A particle in a polyomino of 14 squares with one partition

A B C ·
D E F G
H I J ·
K L M N

A to N are unit squares. A wall of zero thickness stands between I and L. Bound the lowest eigenvalue λ of the continuum −∇² in the lettered region, with ψ = 0 on its walls. Which shared edges matter most to the lower bound?

Bounds are rounded outwards (lower ones down, upper ones up). Gaps, losses and percentages come from the printed bounds.

Enlarging the region lowers λ, so the enclosing 4×4 box gives λ ≥ π²(1/16 + 1/16) ≥ 1.233. Rounding it into a disc of the same area 14 also lowers it (Faber–Krahn), so λ ≥ 2.4048²π/14 ≥ 1.297. Along a wall-to-wall chord of length ℓ, the kinetic energy is at least π²/ℓ² per unit probability. Summed over the axis-parallel chords through a point, 1/ℓ² is 1/16 + 1/16 = 1/8 in D, F, K and M; 1/16 + 1/9 = 25/144 in A, C, E, H and J; 1/9 + 1/9 = 2/9 in B and I; 1/16 + 1 = 17/16 in G, L and N. So λ ≥ π²/8 ≥ 1.233.

The inscribed 3×3 rectangle ABCDEFHIJ gives λ ≤ 2π²/9 ≤ 2.194. A better trial state mixes the normalized ground states of four rectangles, each extended by zero: u₁ on ABCDEFHIJ (3×3, level 2.194), u₂ on ADHK (1×4, level 10.49), u₃ on CFJM (1×4, level 10.49) and u₄ on DEFG (4×1, level 10.49). Where they overlap, (∫uᵢuⱼ, ∫∇uᵢ·∇uⱼ) is (0.319, 0.547) for u₁u₂ and u₁u₃; (0.638, 1.10) for u₁u₄; (0.139, 0.172) for u₂u₄; (0.335, 0.415) for u₃u₄. These are rounded to the safe side, and ψ = 50u₁ + u₂ + u₃ + 2u₄ has ∫ψ² ≥ 2699.296 and ∫|∇ψ|² ≤ 5879.688, so λ ≤ 2.179.

Hersch's method gives each shared edge its own number p, and adds p∫ψ² over that edge to the energy on one side and −p∫ψ² on the other, which changes nothing in total. Each square then separates into intervals with these Robin coefficients at their ends (∞ at walls), and λ is at least the lowest square's level. The table gives each interval's two coefficients and its ground state, with rounded constants and coordinates measured within the square, and adds up the exact levels, each rounded down.

square | x ends: ground state | y ends: ground state | level ≥
A | (∞, −0.65): sin(0.990x) | (−0.64, ∞): sin(1.00(1−y)) | 0.979 + 1.005 = 1.984
B | (0.65, 0.4): cos(0.976x − 0.59) | (−0.63, ∞): sin(1.02(1−y)) | 0.953 + 1.031 = 1.984
C | (−0.4, ∞): sin(1.26(1−x)) | (−0.87, ∞): sin(0.616(1−y)) | 1.598 + 0.380 = 1.978
D | (∞, −0.66): sin(0.976x) | (0.5, 0.64): cos(1.02y − 0.46) | 0.953 + 1.036 = 1.989
E | (0.66, 0.46): cos(1.01x − 0.58) | (0.43, 0.63): cos(0.983y − 0.41) | 1.015 + 0.965 = 1.980
F | (−0.46, 2.82): sin(0.764(1−x) + 0.26) | (0.72, 0.87): cos(1.18y − 0.55) | 0.584 + 1.396 = 1.980
G | (−2.82, ∞): sinh(2.80(1−x)) | (∞, ∞): sin(πy) | −7.836 + 9.869 = 2.033
H | (∞, −0.37): sin(1.29x) | (1.99, −0.5): sin(0.573y + 0.28) | 1.668 + 0.328 = 1.996
I | (0.37, 0.12): cos(0.676x − 0.50) | (∞, −0.43): sin(1.24y) | 0.457 + 1.527 = 1.984
J | (−0.12, ∞): sin(1.49(1−x)) | (1.49, −0.72): sinh(0.492y + 0.34) | 2.221 − 0.242 = 1.979
K | (∞, 2.46): sin(2.37x) | (∞, −1.99): sinh(1.90y) | 5.635 − 3.624 = 2.011
L | (−2.46, −2.51): cosh(2.81x − 1.4) | (∞, ∞): sin(πy) | −7.873 + 9.869 = 1.996
M | (2.51, 2.82): cos(1.90x − 0.92) | (∞, −1.49): sinh(1.27y) | 3.611 − 1.623 = 1.988
N | (−2.82, ∞): sinh(2.80(1−x)) | (∞, ∞): sin(πy) | −7.836 + 9.869 = 2.033

Hence λ ≥ 1.978, set by C. Subdividing tightens this. Each row below uses the optimal p on its grid for the lower bound, and Rayleigh–Ritz with piecewise biquadratic functions for the upper one. Graded parts grow as 1:3:5:… from both ends.

parts per side | numbers p | functions | lower | upper | gap/upper | time
1 | 18 | 36 | 1.983 | 2.086 | 4.9% | 7 ms
2 equal | 92 | 184 | 2.008 | 2.071 | 3.0% | 20 ms
4 equal | 408 | 816 | 2.032 | 2.065 | 1.6% | 40 ms
8 equal | 1712 | 3424 | 2.046 | 2.062 | 0.78% | 0.1 s
8 graded | 1712 | 3424 | 2.0531 | 2.0599 | 0.33% | 0.1 s
16 graded | 7008 | 14016 | 2.0573 | 2.0594 | 0.10% | 0.6 s

The certificate's 1.978 closes 89% of the gap between Faber–Krahn's 1.297 and the upper bound 2.0594.

The undivided squares give 1.983 with optimal p. Here one edge at a time is held at p = 0, a plain Neumann cut, and the others are re-optimized.

edge | size of its best p | λ ≥ | loss
F–G | 2.83 | 1.737 | 0.246
D–E | 0.66 | 1.828 | 0.155
B–E | 0.63 | 1.842 | 0.141
C–F | 0.87 | 1.876 | 0.107
E–F | 0.46 | 1.885 | 0.098
E–I | 0.43 | 1.892 | 0.091
F–J | 0.71 | 1.898 | 0.085
H–K | 2.00 | 1.931 | 0.052
J–M | 1.49 | 1.932 | 0.051
A–B or A–D | 0.65 | 1.948 | 0.035
D–H | 0.50 | 1.958 | 0.025
H–I | 0.37 | 1.964 | 0.019
B–C | 0.40 | 1.966 | 0.017
M–N | 2.83 | 1.966 | 0.017

No other edge costs more than the last row.